Temple and Schur bounds for V₄ as a butterfly

All 4 sites are V⁴⁺ (s = 1/2). H = Σ J Sᵢ·Sⱼ over 5 bonds (model values, cm⁻¹):
J = 100 on 1–3, 2–3, 2–4
J = 80 on 1–4
J = 40 on 1–2
Bound E(S), the lowest energy of total spin S, and find the ground state's spin.

Bounds are rounded outwards (lower ones down, upper ones up), and the terms of Schur's sum are rounded up. Errors and differences come from the printed numbers.

With S(…) summing spins, H is H₀ = 40 S₁·S₂ + 100 S(1,2)·S(3,4) plus V = −20 S₁·S₄. If S(1,2) and S(3,4) have spins a and b, H₀ has Kambe's levels ε = −30 a(a+1) − 50 b(b+1) + 50 S(S+1) − 30. Also −20 S₁·S₄ ≥ −20×(1/2)×(1/2) = −5.

By Weyl, a sector's nth level is at least its nth ε − 5; ρ is this bound for n = 2. Its first Kambe state has ⟨H⟩ = η ≥ E, where each bond of V adds J × projection factors × the dot product of the groups it joins. V's squared elements w to other states follow from 6j symbols, and only nonzero ones are listed. Temple gives E ≥ η − Σw/(ρ − η) if η < ρ. The Schur complement gives E ≥ L if L < ρ and Σ w/(ε − 5 − L) ≤ η − L.

S = 1, 3 multiplets: (a, b) = (1, 1) at ε = −90, (0, 1) at −30, (1, 0) at 10.
  η = −90 − 20×(1/2)×(1/2)×(−1) = −85, and ρ = −35.
  To (0, 1) at −30: w = 20²×1/8 = 50
  To (1, 0) at 10: w = 20²×1/8 = 50
  Temple: E ≥ −85 − 100/50 ≥ −87.00.
  Schur: L = −86.52 works, as 50/51.52 + 50/91.52 ≤ 0.9705 + 0.5464 = 1.5169 ≤ 1.52.

S = 0, 2 multiplets: (a, b) = (1, 1) at ε = −190, (0, 0) at −30.
  η = −190 − 20×(1/2)×(1/2)×(−2) = −180, and ρ = −35.
  To (0, 0) at −30: w = 20²×3/16 = 75
  Temple: E ≥ −180 − 75/145 ≥ −180.52.
  Schur: L = −180.52 works, as 75/145.52 ≤ 0.516 ≤ 0.52.

Diagonalization certifies −86.321 ≤ E(1) ≤ −86.320. Errors from that upper end, relative to η − E ≈ −85 + 86.32 = 1.32, with Schur and Ritz keeping the lowest Kambe states exactly:
  Weyl: ≥ −95 (658%)
  Temple: ≥ −87.00 (52%)
  1 state: ≥ −86.52 (15%), ≤ −85 (100%)
  2 states: ≥ −86.345 (1.9%), ≤ −85.89 (33%)
Second-order perturbation theory, −85 − 50/60 − 50/100 ≈ −86.333, is too low by 0.98% of η − E.

For other spins Weyl gives E(2) ≥ 105 from (1, 1). So S = 0 is lowest, by between −86.321 + 180 = 93.679 and −86.32 + 180.52 = 94.2 cm⁻¹.